Proving Temple's hypothesis for ¹A′, ³A′ and ³A″ in Li₂H⁵⁺ (isosceles triangle with apex angle 120°, R = 2 bohr)

Two electrons move in the continuum around fixed nuclei: Li(1) and H are each a distance R from Li(2), at an angle of 120°, where R = 2. In atomic units Ĥ = h₁ + h₂ + 1/r₁₂, with h = −∇²/2 − 3/r_Li(1) − 3/r_Li(2) − 1/r_H. Energies omit the nuclear repulsion, 3/2 + 9/2 + 3/3.464 ≈ 6.866. The point group is Cs, with Li(1) at (1.31, 0, 0), Li(2) at (−0.65, −0.38, 0) and H at (−1.96, 1.13, 0). In each of the sectors ¹A′ (totally symmetric), ³A′ and ³A″ (transforming like z), the levels are E₀ ≤ E₁ ≤ …, with each multiplet counted once. How much repulsion must a bound on E₁ keep for Temple's inequality to bound E₀?

Bounds are rounded outwards (lower ones and ρ down, upper ones up). Gaps and widths come from the printed numbers, and the gaps are rounded up.

For a normalized ψ of K symmetrized correlated Gaussians, λ = ⟨Ĥ⟩ is an upper bound and r = (Ĥ − λ)ψ is the residual. If λ < ρ ≤ E₁, then (Ĥ − E₀)(Ĥ − ρ) ≥ 0, which gives Temple's E₀ ≥ λ − ‖r‖²/(ρ − λ). Even with half its kinetic energy, h is certified to stay above −12.9. So with T the electrons' kinetic energy and any s > 0, Ĥ + c ≥ (T + s)/2 for c = 25.8 + s/2. Dividing the product by Ĥ + c discounts the residual's short wavelengths, and gives the weighted bound E₀ ≥ λ − μ(ρ + c)/(ρ − λ) for a certified μ ≥ 2⟨r|(T + s)⁻¹|r⟩. Both norms are rounded up far enough to cover the rounding of λ.

The states of h below −1.52 are counted by the eigenvalues above 1 of its Birman–Schwinger kernel. Expanding that in 1518 Sturmians, with a bound on the rest, shows that eigenvalue number 19 is at most 0.985, so there are only 18: 13×a′ + 5×a″. Gaussian orbitals |i⟩ approximate those, and 10×a′ + 4×a″ more, marked °, allow for correlation. Bounds on their residuals prove h ≥ Σ eᵢ|i⟩⟨i| − 1.52(1 − P), where P projects on all 32. These are the main ones used below, with their radius about the centre of charge, their mean inverse distance from each kind of centre (which shows where they sit) and their e:

orbital | √⟨r²⟩ | ⟨1/r_Li(1)⟩ | ⟨1/r_Li(2)⟩ | ⟨1/r_H⟩ | e
1a′ | 0.983 | 0.82 | 2.63 | 0.47 | −6.560
2a′ | 1.35 | 2.69 | 0.88 | 0.32 | −6.285
3a′ | 1.31 | 0.86 | 0.93 | 0.45 | −3.214
4a′ | 1.67 | 0.58 | 0.79 | 0.67 | −3.161
1a″ | 1.6 | 0.64 | 0.75 | 0.39 | −3.048
5a′ | 2.0 | 0.53 | 0.71 | 0.66 | −2.797
2a″ | 1.9 | 0.69 | 0.63 | 0.38 | −2.421
4a″ | 3.0 | 0.38 | 0.45 | 0.34 | −1.712
6a″° | 2.0 | 0.68 | 0.88 | 0.39 | −1.312
22a′° | 2.1 | 0.64 | 2.38 | 0.44 | −0.326

Without repulsion a configuration has its bare energy, the sum of its e. A state with an electron outside P is only known to lie above −6.560 − 1.52 = −8.080, a ceiling on every bound from these orbitals. Bazley's projection restores part of the repulsion: by Cauchy–Schwarz, 1/r₁₂ is at least the operator that is (Q r₁₂ Q)⁻¹ on a set Q of configurations and 0 elsewhere, so that replacement lowers every level. A bound is set either by an eigenvalue of the matrix inside Q or by something left outside. Q starts from the lowest two configurations. Each later step adds the lowest one outside if that holds the bound down, and otherwise the one that gains most at that step. The first few give a certificate: with their bare energies D on a diagonal and a rounded matrix M ≥ Q r₁₂ Q, completing squares in D + M⁻¹ − x leaves as many negative ones as there are eigenvalues below x. That is done with the exact M⁻¹ and shown rounded, without terms under 0.0005, and rounding M and x can leave it a little below the table's row for the same configurations. The conclusions use each table's last row, and not these short certificates. Each table also shows how far below λ the two bounds on E₀ fall with that ρ, rounded up.

¹A′ has 23·24/2 (a′⊗a′) + 9·10/2 (a″⊗a″) = 321 configurations. With K = 256 (53 s), λ = −12.3280233, ‖r‖² = 0.434, s = 5, c = 28.3 and μ = 4.41×10⁻⁶.

added to Q | its bare energy | ρ set by | ρ | ρ − λ | Temple gap | weighted gap
nothing |  | 1a′ 2a′ | −12.845 | −0.5169767 | no bound | no bound
(1a′)² | −6.560 − 6.560 = −13.120 | (2a′)² | −12.570 | −0.2419767 | no bound | no bound
1a′ 2a′ | −6.560 − 6.285 = −12.845 | Q's matrix | −12.368 | −0.0399767 | no bound | no bound
(2a′)² | −6.285 − 6.285 = −12.570 | Q's matrix | −11.651 | 0.6770233 | 0.642 | 0.0001085
1a′ 3a′ | −6.560 − 3.214 = −9.774 | Q's matrix | −11.628 | 0.7000233 | 0.620 | 0.0001051
1a′ 22a′° | −6.560 − 0.326 = −6.886 | Q's matrix | −11.614 | 0.7140233 | 0.608 | 0.0001031
1a′ 5a′ | −6.560 − 2.797 = −9.357 | Q's matrix | −11.597 | 0.7310233 | 0.594 | 0.0001008
all 321 |  | Q's matrix | −11.445 | 0.8830233 | 0.492 | 0.0000842

In this order it takes three configurations to lift ρ above λ. For the first three, with x = −11.653:

rows of M | rows of M⁻¹, to four decimals | diagonal of D + M⁻¹ − x
1.024  −0.453  0.308 | 1.1737  0.3049  −0.2071 | −0.2933
−0.453  1.424  −0.471 | 0.3049  0.9035  0.3153 | −0.2885
0.308  −0.471  1.052 | −0.2071  0.3153  1.1524 | 0.2354

The quadratic form is about −0.293(v₁ − 1.040v₂ + 0.706v₃)² + 0.382(v₃ + 0.262v₂)² + 0.0023v₂². Outside Q nothing is below 1a′ 3a′ at −9.774, so E₁ ≥ −11.653, against the table's −11.651.

³A′ has 23·22/2 (a′⊗a′) + 9·8/2 (a″⊗a″) = 289 configurations. With K = 256 (55 s), λ = −12.2967259, ‖r‖² = 0.383, s = 5, c = 28.3 and μ = 2.02×10⁻⁶.

added to Q | its bare energy | ρ set by | ρ | ρ − λ | Temple gap | weighted gap
nothing |  | 1a′ 3a′ | −9.774 | 2.5227259 | 0.152 | 0.0000149
1a′ 2a′ | −6.560 − 6.285 = −12.845 | 1a′ 3a′ | −9.774 | 2.5227259 | 0.152 | 0.0000149
1a′ 3a′ | −6.560 − 3.214 = −9.774 | 1a′ 4a′ | −9.721 | 2.5757259 | 0.149 | 0.0000146
1a′ 4a′ | −6.560 − 3.161 = −9.721 | 2a′ 3a′ | −9.499 | 2.7977259 | 0.137 | 0.0000136
2a′ 3a′ | −6.285 − 3.214 = −9.499 | 2a′ 4a′ | −9.446 | 2.8507259 | 0.135 | 0.0000134
2a′ 4a′ | −6.285 − 3.161 = −9.446 | 1a′ 5a′ | −9.357 | 2.9397259 | 0.131 | 0.0000131
1a′ 5a′ | −6.560 − 2.797 = −9.357 | Q's matrix | −9.191 | 3.1057259 | 0.124 | 0.0000125
all 289 |  | Q's matrix | −9.150 | 3.1467259 | 0.122 | 0.0000123

Dropping the repulsion already gives ρ > λ. For the first three, with x = −9.183:

rows of M | rows of M⁻¹, to four decimals | diagonal of D + M⁻¹ − x
2.040  −0.095  −0.031 | 0.4917  0.0296  0.0104 | −3.1703
−0.095  1.612  −0.095 | 0.0296  0.6241  0.0345 | 0.0331
−0.031  −0.095  1.743 | 0.0104  0.0345  0.5758 | 0.0378

The quadratic form is about −3.170(v₁ − 0.009v₂ − 0.003v₃)² + 0.0378(v₃ + 0.916v₂)² + 0.0017v₂². Outside Q nothing is below 2a′ 3a′ at −9.499, so E₁ ≥ −9.499.

³A″ has 23·9 (a′⊗a″) = 207 configurations. With K = 256 (80 s), λ = −8.97283, ‖r‖² = 0.499, s = 5, c = 28.3 and μ = 7.40×10⁻⁵.

added to Q | its bare energy | ρ set by | ρ | ρ − λ | Temple gap | weighted gap
nothing |  | 2a′ 1a″ | −9.333 | −0.36017 | no bound | no bound
1a′ 1a″ | −6.560 − 3.048 = −9.608 | Q's matrix | −9.041 | −0.06817 | no bound | no bound
2a′ 1a″ | −6.285 − 3.048 = −9.333 | 1a′ 2a″ | −8.981 | −0.00817 | no bound | no bound
1a′ 2a″ | −6.560 − 2.421 = −8.981 | Q's matrix | −8.809 | 0.16383 | 3.05 | 0.00881
2a′ 4a″ | −6.285 − 1.712 = −7.997 | Q's matrix | −8.801 | 0.17183 | 2.91 | 0.00840
3a′ 2a″ | −3.214 − 2.421 = −5.635 | Q's matrix | −8.797 | 0.17583 | 2.84 | 0.00821
2a′ 6a″° | −6.285 − 1.312 = −7.597 | Q's matrix | −8.794 | 0.17883 | 2.80 | 0.00808
all 207 |  | Q's matrix | −8.775 | 0.19783 | 2.53 | 0.00731

In this order it takes three configurations to lift ρ above λ. For the first three, with x = −8.81:

rows of M | rows of M⁻¹, to four decimals | diagonal of D + M⁻¹ − x
1.763  −0.075  −0.248 | 0.5789  0.0328  0.0734 | −0.2191
−0.075  1.896  −0.256 | 0.0328  0.5382  0.0705 | 0.0152
−0.248  −0.256  2.071 | 0.0734  0.0705  0.5004 | 0.3294

The quadratic form is about 0.329(v₃ + 0.223v₁ + 0.214v₂)² − 0.235(v₁ − 0.073v₂)² + 0.0014v₂². Outside Q nothing is below 2a′ 2a″ at −8.706, so E₁ ≥ −8.81, against the table's −8.809.

Below, E₀ is enclosed by λ and the smallest gap. Separate Ritz calculations bound E₁ from above. The width of E₀'s enclosure is given relative to the ionization energy (the ion's ground energy, from a separate trial function, less this level's upper bound: −6.545 + 12.328 = 5.783 for ¹A′, −6.545 + 12.296 = 5.751 for ³A′, −6.545 + 8.972 = 2.427 for ³A″).

sector | leading configurations of E₀ → E₁ (uncertified) | E₀ | width | E₁ | E₁ − E₀
¹A′ | 1a′ 2a′ (49%) → (1a′)² (59%) | [−12.3281075, −12.3280233] | 0.0015% | [−11.445, −11.278] | [0.883, 1.051]
³A′ | 1a′ 2a′ (over 99%) → 1a′ 4a′ (52%) | [−12.2967382, −12.2967259] | 0.00021% | [−9.15, −9.126] | [3.146, 3.171]
³A″ | 1a′ 1a″ (94%) → 2a′ 1a″ (89%) | [−8.98014, −8.97283] | 0.30% | [−8.775, −8.749] | [0.197, 0.232]

The second Ritz value of ψ's Gaussians, −9.005 in ³A′ and −8.742 in ³A″, is above E₁ and would be a false ρ. The lowest triplet is ³A′, as the same methods give ³A″ ≥ −8.98014.